Finite-size gap criteria for a 4-state chain with a matrix-product ground state

On an infinite chain with the states |0⟩, |1⟩, |2⟩, |3⟩, Ω has amplitudes ⋯A(s₁)A(s₂)⋯, where
A(0) = [[1,−1], [0,1]]
A(1) = [[0,0], [1,0]]
A(2) = [[0,1], [1,0]]
A(3) = [[1,1], [0,0]]
In H = Σhᵢ, each h projects 2 adjacent sites on the kernel of their density matrix in Ω. Bound the bulk gap Δ.

All bounds are rounded outwards (lower ones down, upper ones up). The percentage width comes from the printed bounds, as does the percentage after “at least”, which is rounded down.

The entries of A(s₁)A(s₂) give the 2-site states that occur in Ω:
(1,1): |00⟩ − |01⟩ − |02⟩ + |03⟩ + |21⟩ + |22⟩ + |30⟩ + |31⟩ + |32⟩ + |33⟩
(1,2): −2|00⟩ + |02⟩ + |03⟩ + |20⟩ + |32⟩ + |33⟩
(2,1): |01⟩ + |02⟩ + |10⟩ + |13⟩ + |20⟩ + |23⟩
(2,2): |00⟩ − |10⟩ + |12⟩ + |13⟩ − |20⟩ + |22⟩ + |23⟩
They span 4 of 16 dimensions. Products of length 1 span all 2×2 matrices and 2 sites have exactly 4 zero-energy states. So on any longer stretch those differ only by their end indices, and Ω is the infinite chain's only one. The range of h is the orthogonal complement, spanned by these orthogonal vectors (squared norms in brackets):
φ₁ = |11⟩ (1)
φ₂ = |03⟩ − |32⟩ (2); φ₃ = |13⟩ − |23⟩ (2); φ₄ = |21⟩ − |30⟩ (2); φ₅ = |12⟩ − |22⟩ + |31⟩ (3); φ₆ = |01⟩ − |02⟩ − |10⟩ + |20⟩ (4); φ₇ = |00⟩ + |02⟩ − |10⟩ − |12⟩ − |22⟩ + |33⟩ (6); φ₈ = |01⟩ + |03⟩ − |20⟩ + |21⟩ − |22⟩ + |30⟩ − |31⟩ + |32⟩ − |33⟩ (9); φ₉ = |00⟩ + |01⟩ + |02⟩ + |03⟩ − |13⟩ − |21⟩ + |22⟩ − |23⟩ − |30⟩ + |31⟩ + |32⟩ − |33⟩ (12); φ₁₀ = |00⟩ + |01⟩ − 2|02⟩ + |03⟩ + 2|10⟩ + |12⟩ − |20⟩ − 2|21⟩ − |22⟩ − 2|30⟩ − 2|31⟩ + |32⟩ + 3|33⟩ (36); φ₁₁ = 3|00⟩ − |01⟩ + 3|02⟩ − |03⟩ + 6|12⟩ − 3|13⟩ + 4|20⟩ + 2|21⟩ + |22⟩ − 3|23⟩ + 2|30⟩ − 5|31⟩ − |32⟩ + |33⟩ (126); φ₁₂ = 13|00⟩ − 44|01⟩ − 8|02⟩ + 19|03⟩ − 7|10⟩ − 2|12⟩ + 15|13⟩ + 29|20⟩ − 17|21⟩ − 19|22⟩ + 15|23⟩ − 17|30⟩ − 17|31⟩ + 19|32⟩ − 33|33⟩ (6552)

H² is H plus anticommutators, and only those of overlapping terms can be negative. Projectors obey {h₁,h₂} ≥ −c(h₁ + h₂), where c² is the largest eigenvalue x < 1 of h₁h₂. Its distinct blocks with such an x above 0:
On the 63 states connected to |000⟩ h₁ and h₂ have ranks 47 and 47; x = 0.432
So c ≤ 0.658: H² ≥ (1 − 2c)H has coefficient −0.316 and fails.

Finite-size criteria. Let εₘ be the least nonzero level of m consecutive terms. Here ε₄ ≥ 0.2316, so for weights wⱼ the translates of (Σwⱼhⱼ)² sum to at least ε₄(Σwⱼ)²H/4, by Cauchy–Schwarz. That sum counts the products of terms n apart with weight qₙ = Σwⱼwⱼ₊ₙ. Compared with q₁H², it lacks only products of commuting terms, which are ≥ 0, and h² = h bounds its excess.
Knabe's flat weights: w = (1, 1, 1, 1), q = (4, 3, 2, 1), so 3H² + H ≥ (4²/4)·0.2316H, which is empty unless ε₄ > 1/4.
Gosset and Mozgunov's j(m + 1 − j): w = (2, 3, 3, 2), q = (26, 21, 12, 4), so 21H² + 5H ≥ (10²/4)·0.2316H, and Δ ≥ 0.0376.

The transfer map E(X) = ΣA(s)XA(s)ᵀ is [[2,0,0,3], [0,1,1,−1], [0,1,1,−1], [2,0,0,1]] on X₁₁,X₁₂,X₂₁,X₂₂. From (x + 1)x(x − 2)(x − 4) = 0 its top eigenvalue is λ = 4, with left eigenvector L = diag(1, 1) and right R = [[3,−1], [−1,2]]. The next in modulus is 2, so the correlation length is 1.44.

Upper bound. Superpose, with phases zˣ = e^(ikx), the states in which site x has B in place of A, where B(0) = e₁₁ − 2e₁₂ − 2e₂₁, B(1) = −2e₁₁, B(2) = −3e₁₁, B(3) = −2e₁₁ in matrix units eᵢⱼ. A term of H feels only the copies with B under it, and each φ contributes:
φ | N = ⟨φ|BA + zAB⟩ | tr(N†LNR)/‖φ‖²
φ₁ | −2ze₂₁ | 12
φ₂ | (1+z)e₁₁ + 3e₁₂ − 2e₂₁ − 2e₂₂ | 15
φ₃ | e₁₁ + e₁₂ | 3/2
φ₄ | (2+z)e₁₁ + (−2+2z)e₁₂ − 2ze₂₁ | 47/2 − 4 cos k
φ₅ | −2ze₁₁ + e₁₂ | 14/3 + (4/3) cos k
φ₆ | (−1−z)e₁₁ + 2e₂₂ | 7/2 + (3/2) cos k
φ₇ | (−1−2z)e₁₁ + (−1−2z)e₁₂ + (−2+3z)e₂₁ + 2ze₂₂ | 25/3 − (8/3) cos k
φ₈ | (2−2z)e₁₁ + (3−2z)e₁₂ − 2e₂₁ + (−2+2z)e₂₂ | 50/9 − 4 cos k
φ₉ | (7−6z)e₁₁ − e₁₂ + (−4+z)e₂₁ − 2e₂₂ | 157/6 − (71/3) cos k
φ₁₀ | (1+4z)e₁₁ + (−14+2z)e₁₂ + (−4+3z)e₂₁ + (4−2z)e₂₂ | 311/18 − (31/9) cos k
φ₁₁ | (−5+5z)e₁₁ + (9−10z)e₁₂ + (−4−15z)e₂₁ + (2−8z)e₂₂ | 191/18 − (68/21) cos k
φ₁₂ | (88+115z)e₁₁ + (25+8z)e₁₂ + (−64+33z)e₂₁ + (4−44z)e₂₂ | 1445/117 + (17545/3276) cos k
The sum 1826/13 − (1707/52) cos k, over λ²tr(LR) = 80, is the energy per site: 5597/4160 at k = 0. Less their component 11/20 along Ω, copies 0,1,2,3 sites apart overlap by 1439/400, 187/200, 137/200, 551/1600, and the Fourier sum of all overlaps is the squared norm per site, 8.214. So Δ ≤ 0.164. The single mode Σₓe^(ikx)(Oₓ − ⟨O⟩)Ω with O = |0⟩⟨2| and k = 0 gives 0.558. Optimizing B on 1, 2, 3, 4 sites (12, 48, 192, 768 parameters, 3 s) gives Δ ≤ 0.154, 0.152, 0.152, 0.152 at k = 0.

The lower bounds from each length follow, except Knabe's, which is never positive. A semidefinite program also finds a γ for which H² − γH splits into positive m-term pieces and positive distant products, so Δ ≥ γ.
m | largest matrix | εₘ ≥ | Gosset–Mozgunov | unknowns in the program | γ | seconds
2 | 63 | 0.3429 | none | 67 | 0.0904 | 0.06
3 | 255 | 0.2819 | none | 1771 | 0.139 | 3
4 | 1023 | 0.2316 | 0.0376 | – | not run | 0.8

So 0.139 ≤ Δ ≤ 0.152, a width of 8.6% of the upper bound. The level ε₄ exceeds Δ by at least 52%.

Multiplying A(2) by t and rebuilding h gives these brackets, from γ on 3 terms and B on 3 sites:
t | correlation length | Δ
1/3 | 0.971 | 0.241 to 0.252
1/2 | 1.05 | 0.224 to 0.233
1 | 1.44 | 0.139 to 0.152
2 | 2.97 | 0.0299 to 0.0428
3 | 5.48 | 0.00557 to 0.0130